Extinction rate of a population with infection, infection at distance 2 and pair annihilation

Each site of an infinite chain is empty (0) or holds a particle (1). Strings of adjacent sites change as follows, with * for any site, which stays as it is:
1 → 0 at rate 1
10 → 11 and 01 → 11 at rate 1 each
1*0 → 1*1 and 0*1 → 1*1 at rate 0.25 each
11 → 00 at rate 2
Bound the gap α above the empty state: the supremum of the rates at which the mean particle number decays exponentially from every finite start.

Bounds are rounded outwards (lower ones down, upper ones up). The percentage width comes from the printed bounds.

Let [w] count the occurrences of a pattern w, with * for any site, and let a prime denote the expected rate of change. Empty sites can be eliminated, as in [10] = [1] − [11]. Then
[1]′ = 1.5[1] − 6[11] − 0.5[1*1]
[11]′ = 2[1] − 5.5[11] + 2[1*1] − 6.5[111] + 0.5[1**1] − 0.25[1*11] − 0.25[11*1]
[1*1]′ = 0.5[1] + 2[11] − 2.5[1*1] − 6[111] + 2[1**1] − 3[1*11] − 3[11*1] + 0.5[1***1] − 0.5[1*1*1]
[111]′ = 2.5[11] + 2[1*1] − 11.5[111] + 1.25[1*11] + 1.25[11*1] − 6.5[1111] + 0.25[1**11] − 0.25[1*111] + 0.25[11**1] − 0.25[111*1]

Lower bounds. These equations need not close. It is enough to find a combination F, at least a multiple of the particle number, with F′ ≤ −γF in every finite configuration; then α ≥ γ.
- F = [1] has F′ = 1.5[1] − 6[11] − 0.5[1*1]. On the configurations 1, 11, 101, 111, 1001, 1011, 1101, 1111, −F′/F is −1.50, 1.50, −1.25, 2.67, −1.50, 0.67, 0.67, 3.25. In general −F′ + 1.5F = 6[11] + 0.5[101] + 0.5[111] ≥ 0, which does not show decay.
- F = 30[1] − 19[11] = 11[1] + 19[01] has F′ = 7[1] − 75.5[11] − 53[1*1] + 123.5[111] − 9.5[1**1] + 4.75[1*11] + 4.75[11*1]. On the configurations 1, 11, 101, 111, 1001, 1011, 1101, 1111, −F′/F is −0.23, 1.50, 0.65, 1.14, −0.08, 1.58, 1.58, 0.91. In general −F′ + 0.24F = 0.2[1] + 0.44[11] + 70.5[011] + 53[101] + 9.5[1001] + 4.75[1011] + 4.75[1101] ≥ 0, which does not show decay.
- F = 50[1] − 49[11] − 5[1*1] + 26[111] = 22[1] + 2[01] + 5[001] + 21[010] has F′ = −25.5[1] + 24.5[11] − 58.5[1*1] + 49.5[111] − 34.5[1**1] + 59.75[1*11] + 59.75[11*1] − 169[1111] − 2.5[1***1] + 6.5[1**11] + 2.5[1*1*1] − 6.5[1*111] + 6.5[11**1] − 6.5[111*1]. On the configurations 1, 11, 101, 111, 1001, 1011, 1101, 1111, −F′/F is 0.51, 0.52, 1.15, 0.50, 0.86, 0.89, 0.89, 1.37. In general −F′ − 0.5F = 0.5[010] + 25.25[0101] + [0110] + 26.5[1001] + 35.75[1010] + 83[1111] + 4[01001] + 10.5[01011] + 2.5[10001] + 4[10010] ≥ 0, so α ≥ 0.5.

Upper bounds. Ending the process once its particles span more than 3 sites only speeds the decay. The shapes 1, 11, 101, 111 then have the generator G = [[−3.5,2,0.5,0], [2,−7,0,2.5], [2,0,−6.5,2], [4,2,1,−10]]. The vector f = (14, 10, 10, 10) has −Gf = (24, 17, 17, 14) ≤ 1.72f, so α ≤ 1.72. Widths 2, 4, 6, 9, 12 with f optimized give 2.60, 1.31, 0.980, 0.827, 0.785 (the last in 5 s).

An F with F′ ≥ −γF likewise gives α ≤ γ. Linear programs over the patterns up to each length, verified in integers, give:
length | α ≥ | α ≤ | seconds
1 | fails (≈ −1.5) | 5.00 | 0.2
2 | fails (≈ −0.23) | 2.55 | 0.2
3 | 0.508 | 1.69 | 0.2
4 | 0.686 | 1.21 | 0.2
5 | 0.743 | 0.996 | 0.3
6 | 0.757 | 0.895 | 0.7
8 | 0.764 | 0.815 | 9.7

So 0.764 ≤ α ≤ 0.785, a width of 2.7% of the upper bound. Of the lengths tried, 3 is the first to prove exponential extinction.